Forces and potentials from energy bounds for ¹Σ⁺, ³Σ⁺ and ³Π in CHeH⁷⁺ (line, R = 0.5 bohr)

Two electrons move in the continuum around fixed nuclei: He, C and H lie on a line in that order, with spacing R, where R = 0.5. In atomic units Ĥ = h₁ + h₂ + 1/r₁₂, with h = −∇²/2 − 2/r_He − 6/r_C − 1/r_H. Energies omit the nuclear repulsion, 6/0.5 + 12/0.5 + 2/1 = 38. The point group is C∞v, of whose rotations about the z axis only multiples of 45° are used to sort the states. In each of the sectors ¹Σ⁺ (totally symmetric), ³Σ⁺ and ³Π (transforming like x), the levels are E₀ ≤ E₁ ≤ …, with each multiplet counted once. What does an enclosure of E₀ prove about the exact state?

Bounds are rounded outwards (lower ones and ρ down, upper ones up), and the factor 2λ + 2c − s is rounded up. Relative widths come from the printed numbers.

Certified lower bounds on the levels of h include −24.016 (1σ), −10.610 (2σ), −8.434 (1π), −8.171 (3σ), −4.936 (4σ), −4.526 (2π) and −4.014 (3π). Their sums bound the levels of Ĥ, as the repulsion is positive. Bazley's projection, 1/r₁₂ ≥ (Q r₁₂ Q)⁻¹ with Q spanned by the pairs of 43 orbitals, restores part of it:

sector | some low configurations without repulsion | Bazley's E₀ ≥ | Bazley's E₁ ≥
¹Σ⁺ | (1σ)² −48.032, 1σ 2σ −34.626, 1σ 3σ −32.187 | −44.670 | −32.687
³Σ⁺ | 1σ 2σ −34.626, 1σ 3σ −32.187, 1σ 4σ −28.952 | −33.006 | −30.869
³Π | 1σ 1π −32.450, 1σ 2π −28.542, 1σ 3π −28.030 | −30.933 | −27.629

A normalized ψ of K correlated Gaussians has λ = ⟨Ĥ⟩ and r = (Ĥ − λ)ψ. Even with half its kinetic energy, h is certified to stay above −43. So with T the electrons' kinetic energy and any s > 0, Ĥ + c ≥ (T + s)/2 for c = 86 + s/2. Given ρ ≤ E₁ and μ ≥ ⟨r|(Ĥ + c)⁻¹|r⟩, the weighted Temple inequality bounds λ − E₀ by ε = μ(ρ + c)/(ρ − λ). Where Bazley's bound on E₀ is closer, ε is the distance to that. The part χ of ψ orthogonal to the exact state lies above ρ and has ⟨χ|Ĥ − E₀|χ⟩ ≤ ε, so ‖χ‖² ≤ b = ε/(ρ − λ) and ⟨χ|T|χ⟩ ≤ τ = 2ε + (2λ + 2c − s)b. By hydrogen's inequality ⟨χ|1/r|χ⟩ ≤ ‖χ‖‖∇χ‖, its 1/r₁₂ is at most √(bτ), and its Σ1/r over both electrons twice that. For an operator A ≥ 0, √⟨A⟩ obeys the triangle inequality, so the exact mean lies between the two values (√⟨ψ|A|ψ⟩ ± √⟨χ|A|χ⟩)², once the larger is divided by 1 − b. Each step is rounded outwards, with μ covering the rounding of λ, and each ± has one more unit in its last digit for the rounding of the root before it.

¹Σ⁺ has ρ = −32.69, s = 20 and c = 96. Some smaller bases give:

K | λ | μ | ε | b | τ | √(T in ψ) ± √τ | exact T
32 | −44.4106 | 0.00324 | 0.0176 | 0.00151 | 0.161 | 5.734 ± 0.403 | [28.4, 37.8]
64 | −44.41178 | 0.000318 | 0.00172 | 0.000147 | 0.0157 | 5.734 ± 0.127 | [31.4, 34.4]
128 | −44.411895 | 2.39×10⁻⁵ | 0.000130 | 1.11×10⁻⁵ | 0.00119 | 5.7340 ± 0.0346 | [32.48, 33.28]

At K = 256 (51 s), λ = −44.4119030 and μ = 3.19×10⁻⁶. Rounding up, ε = 0.0000173, b = 0.0000173/11.7219030 = 1.48×10⁻⁶, τ = 2·0.0000173 + 83.18·1.48×10⁻⁶ = 0.000158 and √(bτ) = 1.53×10⁻⁵.

A | mean in ψ | its root ± √(bound in χ) | exact mean | relative width
T | 32.87821 | 5.7340 ± 0.0127 | [32.73, 33.03] | 0.91%
1/r₁₂ | 3.467673 | 1.86217 ± 0.00393 | [3.453, 3.483] | 0.87%
Σ1/r_He | 4.165003 | 2.04083 ± 0.00555 | [4.142, 4.188] | 1.1%
Σ1/r_C | 11.422438 | 3.37971 ± 0.00555 | [11.384, 11.461] | 0.67%
Σ1/r_H | 3.893152 | 1.97311 ± 0.00555 | [3.871, 3.916] | 1.2%

³Σ⁺ has ρ = −30.87, s = 20 and c = 96. Some smaller bases give:

K | λ | μ | ε | b | τ | √(T in ψ) ± √τ | exact T
32 | −32.975 | 0.0161 | 0.031 | 0.0148 | 1.64 | 5.09 ± 1.30 | [14, 42]
64 | −32.9814 | 0.00153 | 0.0246 | 0.0117 | 1.29 | 5.09 ± 1.15 | [15, 40]
128 | −32.98200 | 0.000164 | 0.00506 | 0.00240 | 0.265 | 5.090 ± 0.516 | [20, 32]

At K = 256 (49 s), λ = −32.982058 and μ = 2.59×10⁻⁵. Rounding up, ε = 0.000799, b = 0.000799/2.112058 = 0.000379, τ = 2·0.000799 + 106.04·0.000379 = 0.0418 and √(bτ) = 0.00399.

A | mean in ψ | its root ± √(bound in χ) | exact mean | relative width
T | 25.9037 | 5.090 ± 0.206 | [23.8, 28.1] | 17%
1/r₁₂ | 1.60118 | 1.2654 ± 0.0633 | [1.44, 1.77] | 21%
Σ1/r_He | 4.83735 | 2.1994 ± 0.0895 | [4.45, 5.25] | 17%
Σ1/r_C | 7.89164 | 2.8092 ± 0.0895 | [7.3, 8.5] | 15%
Σ1/r_H | 3.46244 | 1.8608 ± 0.0895 | [3.13, 3.81] | 20%

³Π has ρ = −27.629, s = 20 and c = 96 (its Gaussians also reach ³Φ, which Bazley's bound puts above −26.116). Some smaller bases give:

K | λ | μ | ε | b | τ | √(T in ψ) ± √τ | exact T
32 | −30.9103 | 0.00347 | 0.0227 | 0.00692 | 0.808 | 4.853 ± 0.900 | [15, 34]
64 | −30.9117 | 0.000619 | 0.0129 | 0.00393 | 0.459 | 4.853 ± 0.679 | [17, 31]
128 | −30.91190 | 0.000127 | 0.00265 | 0.000808 | 0.0944 | 4.853 ± 0.309 | [20.6, 26.7]

At K = 256 (58 s), λ = −30.91192 and μ = 7.83×10⁻⁵. Rounding up, ε = 0.00164, b = 0.00164/3.28292 = 0.000500, τ = 2·0.00164 + 110.18·0.000500 = 0.0584 and √(bτ) = 0.00541.

A | mean in ψ | its root ± √(bound in χ) | exact mean | relative width
T | 23.5488 | 4.853 ± 0.243 | [21.2, 26.0] | 20%
1/r₁₂ | 1.48111 | 1.2170 ± 0.0737 | [1.30, 1.67] | 25%
Σ1/r_He | 3.4446 | 1.856 ± 0.106 | [3.06, 3.86] | 23%
Σ1/r_C | 7.6380 | 2.764 ± 0.106 | [7.0, 8.3] | 17%
Σ1/r_H | 3.2249 | 1.796 ± 0.106 | [2.85, 3.62] | 24%

The total energy E is E₀ ∈ [λ − ε, λ] plus the centres' own 38. The virial theorem gives the force on a uniform stretch, −R dE/dR = E + ⟨T⟩:

state | E | E + ⟨T⟩ | dE/dR | the frame tends to
¹Σ⁺ | [−6.4120, −6.4119] | [26.3180, 26.6181] | [−53.24, −52.63] | expand
³Σ⁺ | [5.0171, 5.0180] | [28.8171, 33.1180] | [−66.3, −57.6] | expand
³Π | [7.0864, 7.0881] | [28.2864, 33.0881] | [−66.2, −56.5] | expand

The exact means are ordered (with overlapping ones in braces) as follows.
T: {³Π, ³Σ⁺} < ¹Σ⁺
1/r₁₂: {³Π, ³Σ⁺} < ¹Σ⁺
Σ1/r_He: ³Π < ¹Σ⁺ < ³Σ⁺
Σ1/r_C: {³Π, ³Σ⁺} < ¹Σ⁺
Σ1/r_H: {³Π, ³Σ⁺} < ¹Σ⁺